Weighted cluster bounds for the extended Hubbard model on a chain with four-rings and five sites per cell at n = 2/5

Spin-½ electrons move on an infinite one-dimensional lattice with sites A, B, C, D and E in each cell. Each cell's bonds, with the far end's cell offset in brackets, are of three types:
  α: A–E, E–A(1)
  β: B–D, C–D
  γ: D–E, E–D(1)
Coordination numbers are 2 for A, 1 for B and C, and 4 for D and E.

  H = Σ_bonds [−t T_ij + V n_i n_j] + Σ_sites U d_i,

with T_ij = Σ_σ (c†_iσ c_jσ + h.c.), n_i = n_i↑ + n_i↓ and d_i = n_i↑ n_i↓. Here t = 1, V = −0.5 and U = 4. There are n = 2/5 electrons per site, or 2 per cell, and e is the ground-state energy per site. How well do clusters of 2 to 8 sites bound e from below?

Bounds are rounded outwards (lower ones down, upper ones up), and levels are rounded down unless marked “about”; a tiny safety margin can shift even round values. Unless stated otherwise, gaps and percentages come from the printed numbers.

Single bonds. Sharing each site's terms equally among its bonds writes H − μ Σ n_i, with μ = −2.2, as a sum of two-site operators h.
  α, 2 per cell (1 = A, 2 = E): h = −T_12 − 0.5 n_1 n_2 + 2 d_1 + d_2 + 1.1 n_1 + 0.55 n_2. With N = 0 to 4 electrons the lowest levels are 0, 0.825 − 0.025√1721 ≥ −0.2122, −0.1826, 2.975 − 0.025√2561 ≥ 1.7098 and 4.3.
  β, 2 per cell (1 = B, 2 = D): h = −T_12 − 0.5 n_1 n_2 + 4 d_1 + d_2 + 2.2 n_1 + 0.55 n_2. The levels are 0, 1.375 − 0.025√2689 ≥ 0.0786, 0.6310, 3.0940 and 8.5.
  γ, 2 per cell (1 = D, 2 = E): h = −T_12 − 0.5 n_1 n_2 + (d_1 + d_2) + 0.55(n_1 + n_2). The levels are 0, −0.45, 1.35 − 0.25√73 ≥ −0.7861, 0.65 and 2.2.
A cell has ⟨Σ n_i⟩ = 2, so e ≥ [2 × (−0.2122) + 2 × (0) + 2 × (−0.7861) − 2.2 × 2]/5 ≥ −1.2794.

Upper bounds come from trial states. Uncorrelated sites, filled at random so as to minimize just the on-site terms, have energy −0.096. A Hartree–Fock state in a doubled cell (local spins up to 0.13, hardly any net spin) gives e ≤ −0.8020. Matrix-product states of bond dimension 16, 40 and 100 give e ≤ −0.8655, −0.8714 and −0.8720. A gap is the distance from a lower bound to −0.8720, relative to the energy −0.096 + 0.8720 = 0.7760 gained over the uncorrelated sites.

Anderson's clusters. Averaging a ground state over the lattice's symmetries keeps its energy and gives equivalent terms equal means. The equivalent sites are B ~ C. So if a cluster operator h has the same total coefficient, for each type of term, as one cell of H − μ Σ n_i, then 5e − 2μ = ⟨h⟩, which is at least the lowest level λ of h over all sectors of particle number and Sᶻ. Each bound has its own best μ, and a cluster's means refer to a mixture of the lowest states of h with the right density. Several clusters (I, II, …) may share h, and then their λ add. In equal sharing, each of them counts once for every symmetric copy that it has per cell. The table gives the lower bound on e when each total is shared equally, and when the shares are optimized. Sites are named by position, so B1 is site B of cell 1.
row | sites | shape | bonds | largest sector | equal weights | optimized | gap | seconds
(a) | A0 D0 E0; B0 C0 D0 | path; path | 1α 1γ; 2β | 9 | −1.1529 | −1.1324 | 34% | 0.1
(b) | B0 D0 E0; E0 A1 E1 | path; path | 1β 1γ; 2α | 9 | −1.1413 | −1.1344 | 34% | 0.1
(c) | A0 B0 D0 E0 | path | 1α 1β 1γ | 36 | −1.1309 | −1.1309 | 33% | <0.1
(d) | E0 A1 B1 D1 E1 | 4-ring, one dangling site | 2α 1β 2γ | 100 | −0.9936 | −0.9936 | 16% | <0.1
(e) | E0 A1 B1 C1 D1 E1 | 4-ring, two dangling sites | 2α 2β 2γ | 400 | −0.9564 | −0.9564 | 11% | 0.2
(f) | A0 E0 A1 B1 C1 D1 E1 | 4-ring, three dangling sites | 3α 2β 2γ | 1225 | −0.9368 | −0.9226 | 6.5% | 1
(g) | A0 D0 E0 A1 B1 C1 D1 E1 | 4-ring, four dangling sites | 3α 2β 3γ | 4900 | −0.9854 | −0.9077 | 4.6% | 10
With equal weights (g) loses to some smaller cluster. Optimized, (f) with 7 sites beats every equal-weight row.

Number the sites as listed, from 1. Row (a) has bonds α 13, γ 23 in I and β 13 23 in II. In its certificate, at μ = −2.61, h is the sum over rows of the coefficient times the average of the operators.
operators | equal share | mean at equal shares (uncertified) | optimized coefficient, rounded
d_i on D, total 4:
  I: d_2 | 2/3 | 0.07 | 3.77
  II: d_3 | 1/3 | 0.00 | 0.23
n_i on D, total 2.61:
  I: n_2 | 2/3 | 0.75 | 1.84
  II: n_3 | 1/3 | 0.38 | 0.77
The terms that leave no choice add −2 T_13 − 2 T_23 + 4 d_1 + 4 d_3 − n_1 n_3 − n_2 n_3 + 2.61 n_1 + 2.61 n_3 on I; −2(T_13 + T_23)/2 + 8(d_1 + d_2)/2 − (n_1 n_3 + n_2 n_3)/2 + 5.22(n_1 + n_2)/2 on II.
With 0, 1, 2, … electrons the lowest levels are about 0.00, −0.447, −0.444, 1.69, 5.62, 11.53, 17.89 on I; 0.000, 0.003, 0.008, 2.06, 4.64, 10.31, 16.21 on II. The proved minima give e ≥ [−0.4473 − 0.0001 − 2.61 × 2]/5 ≥ −1.1335. A separate certificate, not shown, has less rounded coefficients, and its own minima over all particle numbers give −1.1324. Equal weights let ⟨n_2⟩ in I exceed ⟨n_3⟩ in II by 0.37, and the optimum brings both to about 0.63.

Reweighting (a) gains 0.0205, or 7.3% of its gap at equal weights. By the unrounded bounds of separate runs, reweighting only d_i gives 65% of that gain and only n_i gives 48%.

The gap 0.2604 of (a) splits among the terms of H by the difference of their uncertified means:
term | coefficient per site | mean in the bound | in the best trial state | part of the gap
T_ij on α bonds | −0.4 | 1.07473 | 0.66224 | 0.165
T_ij on β bonds | −0.4 | 0.49126 | 0.67607 | −0.074
T_ij on γ bonds | −0.4 | 1.28952 | 0.76075 | 0.212
d_i on A | 0.8 | 0.01555 | 0.00696 | −0.007
d_i on B and C | 1.6 | 0.00038 | 0.00236 | 0.003
d_i on D | 0.8 | 0.04116 | 0.04871 | 0.006
d_i on E | 0.8 | 0.08447 | 0.04376 | −0.033
n_i n_j on α bonds | −0.2 | 0.18151 | 0.14276 | 0.008
n_i n_j on β bonds | −0.2 | 0.01595 | 0.08129 | −0.013
n_i n_j on γ bonds | −0.2 | 0.32124 | 0.35493 | −0.007

Result: −0.9077 ≤ e ≤ −0.8720, a gap of 4.6%. The lower bound comes from row (g), by a separate certificate that is not shown. The best mean-field energy found, −0.8020, is too high by 0.0700 to 0.1057.